Inner projections for two charged anyons with statistics parameter 2/5 in a trap

Two anyons in a plane gain the phase exp(iπα), α = 2/5, on exchange, and their wavefunction vanishes at contact. They have H = ½(p₁² + p₂² + r₁² + r₂²) + V in oscillator units, with V = 3/r at distance r. E is the second level with relative angular momentum −2 + α and an unexcited centre of mass.

Bounds are rounded outwards (lower ones down, upper ones up). Gaps come from the printed numbers.

Write the state as f(r) times the free r^(8/5) exp(−r²/4). On f, H = 18/5 + K + V, and means ⟨…⟩ have the weight r^(21/5) exp(−r²/2). Here Krᵏ = k rᵏ − k(k + 16/5) rᵏ⁻², so Kr = −(21/5)/r + r and Kr² = −52/5 + 2r². Its levels are 0, 2, 4, 6, … ⟨Krᵏ⟩ = 0 and ⟨r⟩ = μ = √2 Γ(31/10)/Γ(13/5) ≈ 2.173930 give ⟨r⁻¹⟩ = (5/21)μ, ⟨r²⟩ = 26/5, ⟨r³⟩ = (31/5)μ, ⟨r⁴⟩ = 936/25 and ⟨r⁵⟩ = (1271/25)μ.

Schwarz's inequality gives V ≥ |g⟩⟨g|/⟨g²/V⟩ for any g. Choosing g = (K − ε)f makes this weaker repulsion solvable: it lifts as many of K's levels above ε as the quadratic form G = ⟨fg⟩ + ⟨g²/V⟩ has negative directions. Try f = 1 − (5/26)r², with Kf = 2 − (5/13)r² and 1/V = r/3:
⟨f²⟩ = ⟨1 − (5/13)r² + (25/676)r⁴⟩ = 1 − 2 + 18/13 = 5/13
⟨rf²⟩ = ⟨r − (5/13)r³ + (25/676)r⁵⟩ = μ − (31/13)μ + (1271/676)μ = (335/676)μ.
So G ≈ 0.35911(ε − 2)² − 0.38462(ε − 2), negative from 2.000 to 3.071. Hence E − 18/5 ≥ 3.071.

At ε = 3.295, one of two levels must be lifted:
f = 1 + 2r − 0.96r²
g = −8.4/r + 6.689 − 4.59r + 1.2432r²
⟨fg⟩ ≈ −4.266523
⟨g²/V⟩ ≈ 4.266323.
G ≈ −0.000200 < 0, so E − 18/5 ≥ 3.295. Bazley's projection on 2, 3, 4, 8 and 16 of K's eigenfunctions gives 3.231, 3.297, 3.311, 3.3218 and 3.32405.

Building f from the first n of 1, r, r², …, with Rayleigh–Ritz in the same, encloses E − 18/5. Gaps are relative to V's shift of this level, about 1.32.
n | lower | upper | gap | time
3 | 3.295 | 3.347 | 3.9% | 10 ms
4 | 3.32457 | 3.32472 | 0.011% | 10 ms
6 | 3.324685486 | 3.324685497 | 8.3×10⁻⁷% | 20 ms
So 6.924685486 ≤ E ≤ 6.924685497.